A lower bound worked in full for nitrosyl fluoride (FNO) with N–O at 1.4 Å, (4e, 4o)

The model geometry is Cs, with these bond lengths in Å: N–F 1.45; N–O 1.14. Angle: O–N–F 111°. From there N–O is set to 1.4 Å, the pieces moving rigidly. H is the Coulomb Hamiltonian of 4 electrons in the 4 natural orbitals of a ¹A′ CASSCF/cc-pVDZ solution, with 10 inner orbitals (9 a′, 1 a″) kept full.

Orbitals (Cs labels; main atomic weights):
1 (a′): σ(N–O); O 2p 54%, N 2p 44%
2 (a″): π(N–O); O 2p 56%, N 2p 43%
3 (a″): π*(N–O); N 2p 54%, O 2p 43%
4 (a′): σ*(N–O); N 2p 41%, O 2p 39%

With E_pq = Σ_σ a†_pσ a_qσ, and leaving out the constant energy of the nuclei and inner orbitals, H = Σ h_pq E_pq + ½ Σ (pq|rs)(E_pq E_rs − δ_qr E_ps). The integrals below, rounded to whole millihartrees (mEh), define this finite model, whose lower bounds say nothing about the continuum. Those not related to them by permutation symmetry are zero.
h₁₁ = −2555, h₂₂ = −2209, h₃₃ = −2021, h₄₄ = −1937, h₁₄ = −96, h₂₃ = 140
(11|11) = 681, (22|22) = 554, (33|33) = 610, (44|44) = 774, (11|22) = 560, (11|33) = 574, (11|44) = 708, (22|33) = 569, (22|44) = 593, (33|44) = 624
(12|12) = 30, (13|13) = 19, (14|14) = 226, (23|23) = 221, (24|24) = 28, (34|34) = 37
(11|14) = 28, (11|23) = −39, (12|13) = −1, (12|24) = 1, (12|34) = −29, (13|24) = −20, (13|34) = −2, (14|22) = 36, (14|23) = −182, (14|33) = 8, (14|44) = 18, (22|23) = −52, (23|33) = −17, (23|44) = −30, (24|34) = 1

Enclose its lowest singlet energy E by a trial state and a certificate short enough to check.

Energy bounds are rounded outwards (lower ones down, upper ones up), and floors on eigenvalues and the certificate's constant are rounded down. Gaps come from the printed energies.

The determinant Φ with occupations |2200⟩ has E₀ = 2h₁₁ + 2h₂₂ + (11|11) + (22|22) + 4(11|22) − 2(12|12) = −6113. These orthogonal functions have its spin:
E₃₂²Φ/2, with coupling to Φ (23|23) = 221, lies −2h₂₂ + 2h₃₃ − (22|22) + (33|33) − 4(11|22) + 4(11|33) + 2(12|12) − 2(13|13) = 510 above it
E₃₂E₄₁Φ, with squared norm 4 and coupling to Φ −2(13|24) + 4(14|23) = −688
E₄₁²Φ/2, with coupling to Φ (14|14) = 226
E₃₁²E₄₂²Φ/4, with coupling to Φ 0
On Φ and these, H − E₀ has the lower triangle [0; 221, 510; −688, −670, 5636; 226, 0, −670, 1465; 0, 226, −688, 221, 2003]. The coefficients 1, −0.29, 0.07, −0.12, 0.07 give E ≤ −6113 − 158.4947/1.123 ≤ −6254.13. Full CI, which is numerically exact, gives E ≤ −6258.865, so the correlation energy E₀ − E is 145.865 mEh.

On 4 electrons, H is a sum over pairs of K = (h + h′)/3 + v, where h and h′ act on the pair's two electrons and v is their repulsion. A singlet has on average 3 singlet and 3 triplet pairs. Each costs at least K's lowest eigenvalue for its spin (the D condition). The normalized pair 11 has 2×(−2555)/3 + 681 = −1022.3, and 12 has (−2555 − 2209)/3 + 560 ± 30. Here are K's blocks, as rounded lower triangles, each with a floor on its eigenvalues that was proved by exact elimination.
Singlet 11, 14, 22, 23, 33, 44: [−1022.3; −5.7, −563.3; 30.0, 1.4, −918.7; −1.4, −49.0, −7.5, −620.0; 19.0, −2.8, 221.0, 42.0, −737.3; 226.0, −19.8, 28.0, 1.4, 37.0, −517.3] ≥ −1112.6
Singlet 12, 13, 24, 34: [−998.0; 6.7, −932.3; 5.0, −211.0, −761.0; −202.0, −26.0, 17.7, −658.3] ≥ −1092.8
Triplet 12, 13, 24, 34: [−1058.0; 8.7, −970.3; −3.0, 153.0, −817.0; 162.0, 22.0, 15.7, −732.3] ≥ −1125.4
Triplet 14, 23: [−1015.3; −9.0, −1062.0] ≥ −1063.7
So E ≥ −3×1112.6 − 3×1125.4 = −6714.0, a gap of 312% of the correlation energy.

Holes give the Q condition. The full shell has the Fock elements F₁₁ = −2555 + 681 + 2×560 − 30 + 2×574 − 19 + 2×708 − 226 = 1535, F₂₂ = −2209 + 554 + 2×560 − 30 + 2×569 − 221 + 2×593 − 28 = 1510, F₃₃ = −2021 + 610 + 2×574 − 19 + 2×569 − 221 + 2×624 − 37 = 1846, F₄₄ = −1937 + 774 + 2×708 − 226 + 2×593 − 28 + 2×624 − 37 = 2396, F₁₄ = 39 and F₂₃ = −67, and the energy tr(h + F) = −1435. Its 4 holes have −F for h and the same repulsion, and form 3 singlet and 3 triplet pairs.
Singlet 11, 14, 22, 23, 33, 44: [−342.3; 21.2, −376.3; 30.0, 1.4, −452.7; −1.4, −49.0, −42.0, −328.7; 19.0, −2.8, 221.0, 7.5, −620.7; 226.0, 7.1, 28.0, 1.4, 37.0, −823.3] ≥ −915.6
Singlet 12, 13, 24, 34: [−425.0; −17.7, −534.0; 24.0, −211.0, −681.0; −202.0, −7.0, −6.7, −753.0] ≥ −850.7
Triplet 12, 13, 24, 34: [−485.0; −15.7, −572.0; −22.0, 153.0, −737.0; 162.0, 3.0, −8.7, −827.0] ≥ −892.0
Triplet 14, 23: [−828.3; −9.0, −770.7] ≥ −829.8
So E ≥ −1435 − 3×915.6 − 3×892.0 = −6857.8, a gap of 411%.

Subtracting squares first does better. Let γ_pq = ⟨E_pq⟩ and Γ_pq,rs = Σ_στ ⟨a†_pσ a†_qτ a_sτ a_rσ⟩ = Γ_qp,sr = Γ_rs,pq in a real state, so that ⟨H⟩ = Σ h_pq γ_pq + ½ Σ (pr|qs) Γ_pq,rs. ‖B‖² is ⟨B†B⟩ summed over any spin components, P†_pq = a†_p↑a†_q↓ + a†_q↑a†_p↓ (one term if p = q), and σ_pq = a†_p σ a_q with Pauli's matrices.
s₁ = ‖E₁₄ − 0.91E₂₃ − 0.45E₃₂ + 0.28E₄₁‖² = 0.0784γ₁₁ + 0.2025γ₂₂ + 0.8281γ₃₃ + γ₄₄ + 1.0784Γ₁₄,₄₁ + 1.0306Γ₂₃,₃₂ + 0.56Γ₁₁,₄₄ − 1.4096Γ₁₂,₄₃ − 2.072Γ₁₃,₄₂ + 0.819Γ₂₂,₃₃
s₂ = ‖σ₄₄ + 0.75σ₁₁ + 0.41σ₃₃ + 0.03σ₁₄‖² = 1.6875γ₁₁ + 0.5043γ₃₃ + 3.0027γ₄₄ + 0.135γ₁₄ − 1.6875Γ₁₁,₁₁ − 0.615Γ₁₃,₁₃ − 1.23Γ₁₃,₃₁ − 1.5018Γ₁₄,₁₄ − 3.0009Γ₁₄,₄₁ − 0.5043Γ₃₃,₃₃ − 0.82Γ₃₄,₃₄ − 1.64Γ₃₄,₄₃ − 3Γ₄₄,₄₄ − 0.135Γ₁₁,₁₄ − 0.0492Γ₁₃,₃₄ − 0.0246Γ₁₃,₄₃ − 0.18Γ₁₄,₄₄
s₃ = ‖P†₁₁ + 0.16P†₂₂ + 0.16P†₄₄ + 0.06P†₃₃‖² = 1.0548 − γ₁₁ − 0.0256γ₂₂ − 0.0036γ₃₃ − 0.0256γ₄₄ + 0.5Γ₁₁,₁₁ + 0.0128Γ₂₂,₂₂ + 0.0018Γ₃₃,₃₃ + 0.0128Γ₄₄,₄₄ + 0.16Γ₁₁,₂₂ + 0.06Γ₁₁,₃₃ + 0.16Γ₁₁,₄₄ + 0.0096Γ₂₂,₃₃ + 0.0256Γ₂₂,₄₄ + 0.0096Γ₃₃,₄₄
s₄ = ‖E₁₄ − 0.19E₃₂ + 0.13E₄₁ − 0.1E₃₃‖² = 0.0169γ₁₁ + 0.0361γ₂₂ + 0.01γ₃₃ + γ₄₄ + 0.038γ₂₃ + 1.0169Γ₁₄,₄₁ + 0.0361Γ₂₃,₃₂ + 0.01Γ₃₃,₃₃ + 0.26Γ₁₁,₄₄ − 0.38Γ₁₂,₄₃ − 0.0494Γ₁₃,₄₂ − 0.226Γ₁₃,₄₃ + 0.038Γ₂₃,₃₃
s₅ = ‖P†₂₂ − 0.29P†₂₃ + 0.26P†₃₃‖² = 1.2358 − 1.0841γ₂₂ − 0.1517γ₃₃ + 0.7308γ₂₃ + 0.5Γ₂₂,₂₂ + 0.0841Γ₂₃,₂₃ + 0.0841Γ₂₃,₃₂ + 0.0338Γ₃₃,₃₃ − 0.58Γ₂₂,₂₃ + 0.26Γ₂₂,₃₃ − 0.1508Γ₂₃,₃₃
s₆ = ‖σ₃₃ − 0.91σ₁₁ + 0.28σ₄₄ − 0.06σ₁₄‖² = 2.4843γ₁₁ + 3γ₃₃ + 0.246γ₄₄ + 0.3276γ₁₄ − 2.4843Γ₁₁,₁₁ + 1.82Γ₁₃,₁₃ + 3.64Γ₁₃,₃₁ + 0.5024Γ₁₄,₁₄ + 1.0156Γ₁₄,₄₁ − 3Γ₃₃,₃₃ − 0.56Γ₃₄,₃₄ − 1.12Γ₃₄,₄₃ − 0.2352Γ₄₄,₄₄ − 0.3276Γ₁₁,₁₄ + 0.24Γ₁₃,₃₄ + 0.12Γ₁₃,₄₃ + 0.1008Γ₁₄,₄₄

In ⟨H⟩ − 175.6s₁ − 33.8s₂ − 157s₃ − 193s₄ − 52.5s₅ − 10.8s₆, these coefficients change:
constant: −1.0548×157 − 1.2358×52.5 ≥ −230.49
γ₁₁: −2555 − 0.0784×175.6 − 1.6875×33.8 + 157 − 0.0169×193 − 2.4843×10.8 ≈ −2498.9
γ₂₂: −2209 − 0.2025×175.6 + 0.0256×157 − 0.0361×193 + 1.0841×52.5 ≈ −2190.59
γ₃₃: −2021 − 0.8281×175.6 − 0.5043×33.8 + 0.0036×157 − 0.01×193 + 0.1517×52.5 − 3×10.8 ≈ −2209.26
γ₄₄: −1937 − 175.6 − 3.0027×33.8 + 0.0256×157 − 193 − 0.246×10.8 ≈ −2405.73
γ₁₄: −192 − 0.135×33.8 − 0.3276×10.8 ≈ −200.1
γ₂₃: 280 − 0.038×193 − 0.7308×52.5 ≈ 234.3
Γ₁₁,₁₁: 340.5 + 1.6875×33.8 − 0.5×157 + 2.4843×10.8 ≈ 345.87
Γ₁₃,₁₃: 574 + 0.615×33.8 − 1.82×10.8 ≈ 575.13
Γ₁₃,₃₁: 19 + 1.23×33.8 − 3.64×10.8 ≈ 21.26
Γ₁₄,₁₄: 708 + 1.5018×33.8 − 0.5024×10.8 ≈ 753.33
Γ₁₄,₄₁: 226 − 1.0784×175.6 + 3.0009×33.8 − 1.0169×193 − 1.0156×10.8 ≈ −69.17
Γ₂₂,₂₂: 277 − 0.0128×157 − 0.5×52.5 ≈ 248.74
Γ₂₃,₂₃: 569 − 0.0841×52.5 ≈ 564.58
Γ₂₃,₃₂: 221 − 1.0306×175.6 − 0.0361×193 − 0.0841×52.5 ≈ 28.64
Γ₃₃,₃₃: 305 + 0.5043×33.8 − 0.0018×157 − 0.01×193 − 0.0338×52.5 + 3×10.8 ≈ 350.46
Γ₃₄,₃₄: 624 + 0.82×33.8 + 0.56×10.8 ≈ 657.76
Γ₃₄,₄₃: 37 + 1.64×33.8 + 1.12×10.8 ≈ 104.53
Γ₄₄,₄₄: 387 + 3×33.8 − 0.0128×157 + 0.2352×10.8 ≈ 488.93
Γ₁₁,₁₄: 56 + 0.135×33.8 + 0.3276×10.8 ≈ 64.1
Γ₁₁,₂₂: 30 − 0.16×157 = 4.88
Γ₁₁,₃₃: 19 − 0.06×157 = 9.58
Γ₁₁,₄₄: 226 − 0.56×175.6 − 0.16×157 − 0.26×193 ≈ 52.36
Γ₁₂,₄₃: −364 + 1.4096×175.6 + 0.38×193 ≈ −43.13
Γ₁₃,₃₄: −4 + 0.0492×33.8 − 0.24×10.8 ≈ −4.93
Γ₁₃,₄₂: −364 + 2.072×175.6 + 0.0494×193 ≈ 9.38
Γ₁₃,₄₃: 16 + 0.0246×33.8 + 0.226×193 − 0.12×10.8 ≈ 59.15
Γ₁₄,₄₄: 36 + 0.18×33.8 − 0.1008×10.8 ≈ 41
Γ₂₂,₂₃: −104 + 0.58×52.5 = −73.55
Γ₂₂,₃₃: 221 − 0.819×175.6 − 0.0096×157 − 0.26×52.5 ≈ 62.03
Γ₂₂,₄₄: 28 − 0.0256×157 ≈ 23.98
Γ₂₃,₃₃: −34 − 0.038×193 + 0.1508×52.5 ≈ −33.42
Γ₃₃,₄₄: 37 − 0.0096×157 ≈ 35.49
Sharing each, unrounded, among its equal moments gives new integrals, and a new K.
Singlet 11, 14, 22, 23, 33, 44: [−974.20; −1.84, −950.71; 4.88, 1.41, −962.91; −1.41, −49.00, 3.22, −873.39; 9.58, −2.83, 62.03, 31.60, −771.92; 52.36, −18.18, 23.98, 1.41, 35.49, −625.96] ≥ −982.11
Singlet 12, 13, 24, 34: [−973.16; −0.95, −972.99; 3.65, −24.31, −911.11; −41.57, −6.24, 10.05, −776.04] ≥ −982.11
Triplet 12, 13, 24, 34: [−1033.16; 1.05, −1015.52; −1.65, −33.69, −967.11; 1.57, 1.31, 8.05, −985.09] ≥ −1033.30
Triplet 14, 23: [−812.37; −9.00, −930.68] ≥ −931.37
So E ≥ −230.49 − 3×982.11 − 3×1033.30 = −6276.72, a gap of 12%, and with the short trial state −6276.72 ≤ E ≤ −6254.13.

What each square buys, with the weights optimized afresh each time:
square | E ≥ with those up to it | E ≥ with all but it
s₁ | −6440.1 | −6615
s₂ | −6376.8 | −6379.4
s₃ | −6339.8 | −6330.1
s₄ | −6309.5 | −6320.0
s₅ | −6294.2 | −6307.4
s₆ | −6276.6 | −6294.2

A semidefinite program over all squares of aa, a†a† and a†a (DQG) certifies −6265.18 (a gap of 4.3%, in 0.01 s). Adding T1 and T2′, the sums of two squares of cubic operators whose three-electron terms cancel, gives −6259.658 (a gap of 0.54%, in 0.04 s).